10 particles with the Coulomb repulsion 1/r in a periodic 3D cell

10 identical classical particles lie in a periodic cell of volume 10, which is a 1 : 1 : √2 box. They and their images interact by v(r) = 1/r, in a uniform neutralizing background. Enclose e₀, the least value of the energy per particle e.

Bounds, including those on the frustration, are rounded outwards (lower ones down, upper ones up). Gaps come from the printed bounds.

The edges are 1.919, 1.919, 2.714, and the wave exp(2πik·x) with indices (n₁ n₂ n₃) has k² = q/7.368, where q = 2n₁² + 2n₂² + n₃². Take Ewald's split v = s + w with s = erfc(√π r)/r, and let a hat denote the Fourier transform. Then e = b + ½ Σ s(r) + ½ Σ m ŵ(k). The first sum is over a particle's partners and images, averaged over particles, and the second over k ≠ 0, with m = |Σ exp(2πik·x)|²/100. The constant is b = [−ŝ(0) − w(0)]/2 = −1.5. Both sums are nonnegative, and a particle's own images give 1.56×10⁻⁶, so e₀ ≥ −1.5000.

A Bravais lattice fits if its reciprocal basis has integer indices with determinant ±10. The best found are:
basis | q | first three r (partners) | ½ Σ s | ½ Σ m ŵ | e, at most
(1 −1 −2) (1 1 −2) (1 0 3) | 8, 8, 11 | 0.94 (2), 1.152 (6), 1.273 (6) | 0.03313 | 0.03503 | −1.4318
(1 1 2) (0 2 0) (2 0 −1) | 8, 8, 9 | 0.94 (2), 1.119 (4), 1.152 (2) | 0.0342 | 0.0363 | −1.4295
(1 0 2) (2 0 −1) (1 −2 0) | 6, 9, 10 | 0.96 (2), 1.016 (2), 1.103 (2) | 0.03710 | 0.04454 | −1.4183
(1 0 2) (0 2 0) (2 −1 −1) | 6, 8, 11 | 0.94 (2), 1.069 (4), 1.152 (2) | 0.0383 | 0.0462 | −1.4155
None of 304 numerical descents beats the first.

Following Delsarte and Yudin, move a function g(x) = Σ g_k cos(2πk·x)/10 from the first sum to the second. Both stay nonnegative if g lies below s summed over images and g_k ≥ −ŵ(k), and the bound rises by [g₀ − g(0)]/2. Linear programs find g, and Taylor bounds on boxes prove the inequality. Gaps are relative to the 0.0682 between b and the upper bound. Unused waves have g_k = 0, so their ½ Σ m ŵ is dropped, which is listed for the best trial on the same scale. The relaxed (dual) optimum can give an unused wave an impossible m ≤ −0.002, and the first with k² < 5.5 is named.
q up to | waves | lower bound | gap | dropped | violated | seconds
2 | 6 | −1.4954 | 93% | 51% | m(1 0 1) = −0.60 | 0.2
5 | 28 | −1.4755 | 64% | 51% | m(1 0 2) = −0.14 | 0.3
9 | 58 | −1.4546 | 33% | 8.8% | m(2 1 2) = −0.066 | 0.4
18 | 156 | −1.4427 | 16% | 0.19% | m(2 1 3) = −0.039 | 0.5
27 | 318 | −1.4420 | 15% | under 0.1% | m(3 2 3) = −0.041 | 1.1
36 | 480 | −1.4419 | 15% | under 0.1% | – | 1.1
So −1.4419 ≤ e₀ ≤ −1.4318.

Some waves of the best certificate, with m averaged over those related by symmetry (uncertified; 0 means zero within the solvers' tolerance):
indices | number | q | k | ŵ | ŵ + g_k | m, relaxed | m, trial
(0 0 1) | 2 | 1 | 0.368 | 1.53 | 1.57 | 0 | 0
(1 0 0) | 4 | 2 | 0.521 | 0.500 | 0.508 | 0 | 0
(1 0 1) | 8 | 3 | 0.638 | 0.218 | 0.210 | 0 | 0
(0 0 2) | 2 | 4 | 0.737 | 0.107 | 0.0931 | 0 | 0
(1 1 0) | 4 | 4 | 0.737 | 0.107 | 0.0918 | 0 | 0
(1 1 1) | 8 | 5 | 0.824 | 0.0556 | 0.0405 | 0 | 0
(1 0 2) | 8 | 6 | 0.902 | 0.0303 | 0.0136 | 0 | 0
(1 1 2) | 8 | 8 | 1.042 | 0.00968 | 0 | 0.37 | 0.50
(2 0 0) | 4 | 8 | 1.042 | 0.00968 | 0 | 0.27 | 0.50
(0 0 3) | 2 | 9 | 1.105 | 0.00562 | 8.7×10⁻⁵ | 0 | 0
(2 0 1) | 8 | 9 | 1.105 | 0.00562 | 0 | 0.13 | 0
(2 1 0) | 8 | 10 | 1.165 | 0.00330 | 0 | 0.096 | 0
(1 0 3) | 8 | 11 | 1.222 | 0.00196 | 0 | 0.30 | 0.25
(2 1 1) | 16 | 11 | 1.222 | 0.00196 | 0 | 0.27 | 0.25
(2 0 2) | 8 | 12 | 1.276 | 0.00117 | 6.0×10⁻⁵ | 0 | 0
(2 1 3) | 16 | 19 | 1.606 | 3.74×10⁻⁵ | 0.0011 | 0 | 0.25
Over all waves, and from unrounded values, the trial's ½ Σ (ŵ + g_k) m is 28% of the gap, with 23% from (2 1 3), and its pairs' s − g is the rest.

The infinite bcc crystal has e = −1.4442. This cell provably frustrates it, by between 0.0023 and 0.013 per particle.